The 5gγ level of AlHe¹⁴⁺ at R = 0.5 bohr

An electron in ℝ³ has H = −½Δ − 13/r_A − 2/r_B in atomic units, with A and B fixed 0.5 apart. In ξ = (r_A+r_B)/0.5 and η = (r_B−r_A)/0.5, 5gγ has axial angular momentum m = 4, no node in ξ and no node in η. We enclose the 5gγ eigenvalue E.

Bounds are rounded outwards (lower ones down, upper ones up). Gaps and percentages come from the printed numbers, unless stated otherwise.

At R = 0 the level is the 5g state of charge 15, at −9/2. At large R, 5gγ becomes A's n = 5 parabolic state with n₁ = 0, n₂ = 0, at −169/50. The united-atom series −9/2 + (52/275)R² estimates −4.4527, without proof.

With E = −8p², 2r_Ar_B(H−E) splits into
X = −∂(ξ²−1)∂ + 16/(ξ²−1) + p²(ξ²−1) − 7.5ξ on ξ > 1 and Y = −∂(1−η²)∂ + 16/(1−η²) + p²(1−η²) − 5.5η on |η| < 1.
Let α be X's lowest eigenvalue, and β Y's lowest. Both grow with p, and they cancel at the p of 5gγ. So any p and λ with α ≥ λ ≥ −β prove E ≥ −8p², and the reverse inequalities prove the reverse.

For a lower bound take p = 0.75 and λ = −20.1, and put ν = 7.5/2p = 5 and x = 1.5(ξ−1). Expand in Laguerre functions, f = x² e^(−x/2) Σ cₖLₖ⁽⁴⁾(x), whose squared norms go as the binomials C(k+4,4). X is the diagonal 3(k+5/2) − ν(ν−1) − 7.5, plus D†D with D = x d/dx + x/2 − 4, minus 12/(x+3). D†D is a sum of squares that link neighbouring k. The last term is −4 plus more squares, since f²x/(x+3) is the minimum of (f−d)² + xd²/3 over a second series d with coefficients dₖ. Dropping the squares that reach k ≥ 3 can only lower X + 20.1. It leaves a diagonal tail ≥ 5.10 and this form, exact in the proof and rounded here:
−3.9c₀² − 4.5c₁² + 31.5c₂² + (2c₀ + 5c₁)² + 5(c₁ + 6c₂)² + 4(c₀ − d₀)² + 20(c₁ − d₁)² + 60(c₂ − d₂)² + 6.667(d₀ − d₁)² + 40(d₁ − d₂)².
Gaussian elimination, here and below on the exact form, gives the pivots 10.7 (d₀), 2.60 (c₀), 60.1 (d₁), 5.24 (c₁), 64.3 (d₂), 93.4 (c₂). Each negative one counts an eigenvalue under λ, and with no negative pivot, α ≥ −20.1.

On series Σ (2l+1)uₗPₗ⁽⁴⁾(η) of associated Legendre functions, Y − 20.1 has the form Σ C(l+4,8)[(2l+1)(l²+l−25.6)uₗ² + 5.5(l+5)(uₗ−uₗ₊₁)² + 0.5625(l+5)(l+6)(uₗ−uₗ₊₂)²/(2l+3)]. Dropping the squares that reach l ≥ 8 leaves a tail ≥ 46.4 and this symmetric 4×4 band matrix:
l | diagonal | to l+1 | to l+2 | pivot
4 | 3.702 | −49.5 | −4.602 | 3.70
5 | 1023 | −495 | −42.84 | 361
6 | 12816 | −2723 | – | 11953
7 | 78005 | – | – | 77350
With no negative pivot, β ≥ 20.1 and E ≥ −8(0.75)² ≥ −4.500.

For an upper bound keep every square, but set the coefficients with k ≥ 3 or l ≥ 8 to zero, which can only raise α and β. At p = 0.745, λ = −20.3 and ν = 750/149, X + 20.3 gives
−4.053c₀² − 5.366c₁² + 28.60c₂² + (2.034c₀ + 5c₁)² + 5(1.034c₁ + 6c₂)² + 15(0.03356c₂)² + 4(c₀ − d₀)² + 20(c₁ − d₁)² + 60(c₂ − d₂)² + 6.711(d₀ − d₁)² + 40.27(d₁ − d₂)² + 140.9d₂²,
which is about −156 at (d₀, c₀, d₁, c₁, d₂, c₂) = (34, 100, −5, −27, 0, 3), so α < −20.3. Y − 20.3 gives Σ C(l+4,8)[(2l+1)(l²+l−25.8)uₗ² + 5.5(l+5)(uₗ−uₗ₊₁)² + 0.555025(l+5)(l+6)(uₗ−uₗ₊₂)²/(2l+3)], which is about −23 at (u₄, u₅, u₆, u₇) = (14, 1, 0, 0). So β < 20.3 and E < −4.440.

Keeping N Laguerre and L Legendre terms, and tuning p, gives these bounds on E. The spreads are the distances between the two bounds on α, and on β, at the true p.
N | L | α spread | β spread | lower | upper | gap/(−E) | time
0 | 0 | – | – | −6.90 | none | – | 6 ms
2 | 2 | 0.5 | 0.7 | −4.66 | −4.42 | 5.4% | 7 ms
3 | 4 | 1×10⁻⁵ | 0.0001 | −4.456064 | −4.456035 | 0.00065% | 7 ms
3 | 6 | 1×10⁻⁵ | 4×10⁻⁹ | −4.4560377 | −4.4560357 | 4.5×10⁻⁵% | 7 ms
4 | 6 | 2×10⁻⁷ | 4×10⁻⁹ | −4.456036615 | −4.456036576 | 8.8×10⁻⁷% | 7 ms
The first row, with no squares, solves 10p + 3.75/p − 14.0625/p² = −3. With long cuts but one whole group of squares omitted, the bound is −5.67 without 5.5(1−η) (27% too low), −5.02 without the differences of the dₖ (13% too low), −4.76 without D†D (6.8% too low) and −4.554 without p²(1−η²) (2.2% too low). The estimate −4.4527 was 0.075% too high.

Uncertified, the eigenfunctions of X and Y for 5gγ have ⟨ξ⟩ = 6.261, ⟨ξ²⟩ = 43.14, ⟨η⟩ = 0.100 and ⟨η²⟩ = 0.099. So ⟨1/r_A⟩ = 4(6.261 + 0.100)/(43.14 − 0.099) = 0.591, ⟨1/r_B⟩ = 4(6.261 − 0.100)/(43.14 − 0.099) = 0.573. Their unrounded values give ⟨−½Δ⟩ = 4.37 and, by the virial theorem, dE/dR = 0.16.

Going through the components of 5g, cuts that reach a gap of 0.01% before rounding give:
level | ξ, η nodes | p | N | L | E
5gσ | 0, 4 | 0.75 | 5 | 8 | [−4.5352, −4.5351]
5gπ | 0, 3 | 0.75 | 5 | 7 | [−4.5292, −4.5290]
5gδ | 0, 2 | 0.75 | 4 | 6 | [−4.5123, −4.5121]
5gφ | 0, 1 | 0.75 | 4 | 5 | [−4.4870, −4.4868]
5gγ | 0, 0 | 0.75 | 3 | 4 | [−4.4561, −4.4560]
This proves 5gσ < 5gπ < 5gδ < 5gφ < 5gγ.